Stacking of close-packed layers, with J₁, J₂, J₄ and K

An infinite stack of close-packed layers has each layer in position A, B or C, unlike the one below. Let σᵢ = +1 if the step to layer i is A→B, B→C or C→A, and −1 otherwise. The energy is the sum over i of w = −J₁σᵢ₋₁σᵢ − J₂σᵢ₋₂σᵢ − J₄σᵢ₋₄σᵢ − Kσᵢ₋₅σᵢ₋₄σᵢ₋₁σᵢ. Bound the least energy per layer, E₀, over all sequences, for (J₁, J₂, J₄, K) = (9, −4, 6, −5), (1, 3, −2, 1) and (−1, −2, −2, −1).

Call a layer h if its two neighbours have the same position, and c otherwise. Then σ changes sign exactly at the h layers, so the letters fix every term. A sequence is a walk v → v′ on 16 states, the last four symbols, and w(x) is the cost of appending x. For any function u, u(v′) − u(v) telescopes, so E₀ ≥ min [w + u(v′) − u(v)] over all steps. Any cycle's mean cost is an upper bound, and the best u reaches the minimum mean cycle.

For (9, −4, 6, −5), no step is cheaper than appending c to hchh, so E₀ ≥ −9 − 4 − 6 − 5 = −24.

v | w(c) | w(h)
cccc | −6 | 6
ccch | −2 | 2
cchc | 6 | −6
cchh | −14 | 14
chcc | 6 | −6
chch | −14 | 14
chhc | −6 | 6
chhh | −2 | 2
hccc | −16 | 16
hcch | −12 | 12
hchc | −4 | 4
hchh | −24 | 24
hhcc | −4 | 4
hhch | −24 | 24
hhhc | −16 | 16
hhhh | −12 | 12

Write the state as abde, with c = +1 and h = −1. A linear program finds the best polynomial u of each degree.
Karp's algorithm finds the cycle (cchch) = 15R, which gives E₀ ≤ −42/5. Gaps are relative to the full range of the energy per layer, from the minimum to the maximum mean cycle, 239/10.
Degree 1, 4 coefficients: u = (a + b + d + 9e)/2 gives E₀ ≥ −15, a gap of 28%.
Degree 2, 10 coefficients: u = (33a + 39b + 45d + 51e − 14ab + 3ad + 20bd)/10 gives E₀ ≥ −58/5, a gap of 13%.
Degree 3, 14 coefficients: u = (3a + 3b + 3d + 9e − 4ae + 4bd + 6abd)/2 gives E₀ ≥ −11, a gap of 11%.
Degree 4, 15 coefficients: u = (17a + 17b + 17d + 45e − 6ae + 6bd + 6be + 27abde)/10 gives E₀ ≥ −42/5. Then no excess Δ = w + u(v′) − u(v) + 42/5 is negative:

v | u | Δ(c) | Δ(h)
cccc | 129/10 | 12/5 | 0
ccch | −3/2 | 54/5 | 56/5
cchc | 29/10 | 66/5 | 0
cchh | −7/10 | 0 | 16
chcc | 17/10 | 18 | 0
chch | 1/2 | 0 | 56/5
chhc | 49/10 | 12/5 | 0
chhh | −71/10 | 54/5 | 56/5
hccc | 53/10 | 0 | 88/5
hcch | −7/10 | 0 | 102/5
hchc | 61/10 | 0 | 34/5
hchh | −107/10 | 0 | 36
hhcc | 49/10 | 24/5 | 34/5
hhch | −19/2 | 0 | 156/5
hhhc | −27/10 | 0 | 88/5
hhhh | −63/10 | 0 | 102/5

Δ vanishes along chch → hchc → chcc → hcch → cchc → chch, which repeats (cchch), the polytype 15R with layers ABCACBCABACABCB, so E₀ = (3J₂ + 3K − J₁ − J₄)/5 = −42/5. No other cycle ties. A cheapest fault, …(cchch) ch (cchch)…, pays 34/5 on hchc → chch. Now vary J₄ alone. As E₀ is concave, certificates at the crossings and limits (not shown) prove the whole table.

a ground state | E₀ | range
(ccch) = 8H | (1 + 2J₄)/2 | J₄ ≤ −41/4
(cccch) = 10H | (3J₄ − 18)/5 | −41/4 ≤ J₄ ≤ −9
(cch) = 6H | (J₄ − 18)/3 | −9 ≤ J₄ ≤ −3
(cchchhch) = 8H | −7 | −3 ≤ J₄ ≤ −1
(cchch) = 15R | (−36 − J₄)/5 | −1 ≤ J₄ ≤ 9
(c) = 3C | −J₄ | J₄ ≥ 9

For (1, 3, −2, 1), no step is cheaper than appending c to cchc, so E₀ ≥ −1 − 3 − 2 − 1 = −7.

v | w(c) | w(h)
cccc | −3 | 3
ccch | −1 | 1
cchc | −7 | 7
cchh | 3 | −3
chcc | −7 | 7
chch | 3 | −3
chhc | −3 | 3
chhh | −1 | 1
hccc | −1 | 1
hcch | 1 | −1
hchc | −5 | 5
hchh | 5 | −5
hhcc | −5 | 5
hhch | 5 | −5
hhhc | −1 | 1
hhhh | 1 | −1

Karp's algorithm finds the cycle (ccch) = 8H, which gives E₀ ≤ −7/2. Gaps are relative to the full range, 15/2.
Degree 1, 4 coefficients: u = (−2a − b)/2 gives E₀ ≥ −6, a gap of 33%.
Degree 2, 10 coefficients: u = (5bd + 7de − 2a)/4 gives E₀ ≥ −7/2. Then no excess Δ = w + u(v′) − u(v) + 7/2 is negative:

v | u | Δ(c) | Δ(h)
cccc | 5/2 | 1/2 | 3
ccch | −1 | 0 | 11/2
cchc | −7/2 | 0 | 21/2
cchh | 0 | 11/2 | 3
chcc | 0 | 0 | 21/2
chch | −7/2 | 15/2 | 5
chhc | −1 | 5/2 | 5
chhh | 5/2 | 0 | 11/2
hccc | 7/2 | 3/2 | 0
hcch | 0 | 1 | 5/2
hchc | −5/2 | 1 | 15/2
hchh | 1 | 13/2 | 0
hhcc | 1 | 1 | 15/2
hhch | −5/2 | 17/2 | 2
hhhc | 0 | 7/2 | 2
hhhh | 7/2 | 1 | 5/2

Δ vanishes along ccch → cchc → chcc → hccc → ccch, which repeats (ccch), the polytype 8H with layers ABCABACB, so E₀ = (2J₄ − J₁ − 2K)/2 = −7/2. No other cycle ties. A cheapest fault, …(ccch) cccch (ccch)…, pays 3/2 on hccc → cccc and 3 on cccc → ccch, or 9/2 in all. Now vary J₂ alone.

a ground state | E₀ | range
(ch) = 4H | 1 + J₂ | J₂ ≤ −9/2
(ccch) = 8H | −7/2 | −9/2 ≤ J₂ ≤ 7/2
(c) = 3C | −J₂ | J₂ ≥ 7/2

For (−1, −2, −2, −1), no step is cheaper than appending h to cccc, so E₀ ≥ −1 − 2 − 2 − 1 = −6.

v | w(c) | w(h)
cccc | 6 | −6
ccch | −2 | 2
cchc | 2 | −2
cchh | 2 | −2
chcc | 2 | −2
chch | 2 | −2
chhc | 6 | −6
chhh | −2 | 2
hccc | 4 | −4
hcch | −4 | 4
hchc | 0 | 0
hchh | 0 | 0
hhcc | 0 | 0
hhch | 0 | 0
hhhc | 4 | −4
hhhh | −4 | 4

Karp's algorithm finds the cycle (chh) = 9R, which gives E₀ ≤ −2. Gaps are relative to the full range, 8.
Degree 1, 4 coefficients: u = −e/2 gives E₀ ≥ −5, a gap of 38%.
Degree 2, 10 coefficients: u = (−a − b − d − e − 2bd − 2de)/2 gives E₀ ≥ −3, a gap of 13%.
Degree 3, 14 coefficients: nothing is gained, and the gap stays at 13%.
Degree 4, 15 coefficients: u = (−a − b − d − e − 2bd − 2de − abde)/2 gives E₀ ≥ −2. Then no excess Δ = w + u(v′) − u(v) + 2 is negative:

v | u | Δ(c) | Δ(h)
cccc | −9/2 | 8 | 0
ccch | −1/2 | 2 | 4
cchc | 3/2 | 2 | 0
cchh | −1/2 | 4 | 0
chcc | −1/2 | 2 | 0
chch | 3/2 | 4 | 0
chhc | −1/2 | 8 | 0
chhh | −1/2 | 2 | 4
hccc | −5/2 | 4 | 0
hcch | −1/2 | 0 | 6
hchc | 3/2 | 0 | 2
hchh | 3/2 | 0 | 0
hhcc | −1/2 | 0 | 2
hhch | 7/2 | 0 | 0
hhhc | 3/2 | 4 | 0
hhhh | −1/2 | 0 | 6

Δ vanishes along hchh → chhc → hhch → hchh, which repeats (chh), the polytype 9R with layers ABCBCACAB, so E₀ = (J₁ + J₂ + J₄ + K)/3 = −2. Other cycles, such as (cchchhch) = 8H, have no excess either. In all, 9 steps on 8 states lie on such cycles. The largest eigenvalue of their adjacency matrix is the root 1.1461 of x⁸ − x⁵ − 1, whose logarithm, 0.136, is the residual entropy per layer. Now vary J₂ alone.

a ground state | E₀ | range
(ch) = 4H | 3 + J₂ | J₂ ≤ −17/2
(chchh) = 10H | (3J₂ − 2)/5 | −17/2 ≤ J₂ ≤ −6
(cchchhch) = 8H | (J₂ − 2)/2 | −6 ≤ J₂ ≤ −2
(chh) = 9R | (J₂ − 4)/3 | −2 ≤ J₂ ≤ −1/2
(chhhh) = 15R | (−8 − J₂)/5 | −1/2 ≤ J₂ ≤ 2
(cccchhhh) = 24R | (−2 − J₂)/2 | 2 ≤ J₂ ≤ 6
(h) = 2H | 2 − J₂ | J₂ ≥ 6